Bounds from concavity in the t–J model on the triangular tube at n = 1/2

Spin-½ electrons move on an infinite one-dimensional lattice with sites A, B and C in each cell, and the operators c are projected so that no site is doubly occupied. Each cell's bonds, with the far end's cell offset in brackets, are of two types:
  α (legs): A–A(1), B–B(1), C–C(1)
  β (rungs): A–B, A–C, B–C
Each site has four bonds.

  H = Σ_bonds [−t T_ij + J(S_i·S_j − (1/4) n_i n_j)],

with T_ij = Σ_σ (c†_iσ c_jσ + h.c.), n_i = n_i↑ + n_i↓ and S_i the spin at i. Here t = 1 and J = 0.2. There are n = 1/2 electrons per site, or 3/2 per cell, and e is the ground-state energy per site. What do energy bounds at other values of J prove about w = ⟨∂H/∂J⟩ per site, in any ground state at J = 0.2?

Bounds on e and w are rounded outwards (lower ones down, upper ones up). Gaps come from the printed numbers.

Here w = ⟨S_i·S_j on α bonds⟩ − 0.25⟨n_i n_j on α bonds⟩ + ⟨S_i·S_j on β bonds⟩ − 0.25⟨n_i n_j on β bonds⟩, averaged over equivalent terms. The ground state at J = 0.2 is a trial state at any other J, so e(J) ≤ e(0.2) + (J − 0.2)w. A lower bound at a larger J therefore limits w from below, and one at a smaller J from above.

Lower bounds come from Anderson's argument. In a symmetry-averaged state equivalent terms have equal means, so one cell of H − μ Σ n_i has the same mean as any cluster operator h with the same total coefficient for each type of term. That mean is at least the lowest level of h over all particle numbers. All sites are equivalent. The coefficients are optimized on the sites A0 A1 B1 C1 A2, and then on A0 B0 C0 A1 B1 C1 A2 B2 C2 A3, there with T_ij and S_i·S_j allowed on further pairs, in 9 s a point. Sites are named by position, so B1 is site B of cell 1. Upper bounds are from matrix-product states of bond dimension up to 56. The gap between the two is given relative to the energy that the upper bound gains over uncorrelated sites, filled at random.

At J = 0.2, with sites numbered from 1 as listed, the coefficients on five sites, at μ = 0.42, round to
  h = −3(T_12 + T_25)/2 − 2.93(T_23 + T_24)/2 − 0.07 T_34 + 0.6(S_1·S_2 + S_2·S_5)/2 + 0.7(S_2·S_3 + S_2·S_4)/2 − 0.1 S_3·S_4 − 0.15(n_1 n_2 + n_2 n_5)/2 − 0.3(n_2 n_3 + n_2 n_4)/2 + 0.15 n_3 n_4 − 0.53(n_1 + n_5)/2 + 0.12 n_2 − 0.85(n_3 + n_4)/2.
With 0, 1, 2, … electrons the lowest levels are about 0.00, −3.11, −4.297, −4.299, −4.297, −2.07. The proved minimum gives e ≥ [−4.2989 + 0.42 × 1.5]/3 ≥ −1.223.

At J = 0.4, the coefficients on five sites, at μ = 0.25, round to
  h = −3(T_12 + T_25)/2 − 2.97(T_23 + T_24)/2 − 0.03 T_34 + 1.2(S_1·S_2 + S_2·S_5)/2 + 1.26(S_2·S_3 + S_2·S_4)/2 − 0.06 S_3·S_4 − 0.3(n_1 n_2 + n_2 n_5)/2 − 0.57(n_2 n_3 + n_2 n_4)/2 + 0.27 n_3 n_4 − 0.49(n_1 + n_5)/2 + 0.54 n_2 − 0.8(n_3 + n_4)/2.
The levels are about 0.00, −2.92, −4.208, −4.207, −4.208, −2.29. The proved minimum gives e ≥ [−4.2083 + 0.25 × 1.5]/3 ≥ −1.278.

The table's other lower bounds, including all those on 10 sites, come from separate certificates that are not shown. Unless stated otherwise, what follows uses the better lower bound in each row.
J | lower bound, 5 sites | lower bound, 10 sites | upper bound | uncorrelated sites | gap
0 | −1.172 | −0.963 | – | – | –
0.05 | −1.183 | −0.971 | – | – | –
0.1 | −1.196 | −0.979 | −0.909 | −0.013 | 7.8%
0.15 | −1.210 | −0.987 | – | – | –
0.2 | −1.223 | −0.996 | −0.933 | −0.025 | 6.9%
0.3 | −1.250 | −1.013 | – | – | –
0.4 | −1.278 | −1.033 | −0.982 | −0.050 | 5.5%
0.6 | −1.334 | −1.077 | – | – | –
0.8 | −1.390 | −1.127 | – | – | –

The chords from J = 0.2 are:
  to 0: w ≤ (−0.933 + 0.963)/0.2 ≤ 0.150
  to 0.05: w ≤ (−0.933 + 0.971)/0.15 ≤ 0.254
  to 0.1: w ≤ (−0.933 + 0.979)/0.1 ≤ 0.460
  to 0.15: w ≤ (−0.933 + 0.987)/0.05 ≤ 1.080
  to 0.3: w ≥ (−1.013 + 0.933)/0.1 ≥ −0.800
  to 0.4: w ≥ (−1.033 + 0.933)/0.2 ≥ −0.500
  to 0.6: w ≥ (−1.077 + 0.933)/0.4 ≥ −0.360
  to 0.8: w ≥ (−1.127 + 0.933)/0.6 ≥ −0.324
So −0.324 ≤ w ≤ 0.150, from J = 0.8 and 0. The trial state has −0.239 (uncertified). With five sites the range is −0.762 to 1.195. The short chord to 0.3 is not the best, and over so small a step the gap 0.063 amounts to 0.63 in w.

At J = 0.1 the best chords go to 0.8 and 0: w ≥ (−1.127 + 0.909)/0.7 ≥ −0.312 and w ≤ (−0.909 + 0.963)/0.1 ≤ 0.540, against −0.233 in the trial state.
At J = 0.4 the best chords go to 0.8 and 0: w ≥ (−1.127 + 0.982)/0.4 ≥ −0.363 and w ≤ (−0.982 + 0.963)/0.4 ≤ −0.047, against −0.249 in the trial state.
These two ranges overlap, so they do not prove that w changes at all. Concavity also fills in the table: e(0.25) is at least the average of −0.996 and −1.013, so at least −1.005, and at most −0.933 + 0.05 × (0.150) ≤ −0.925.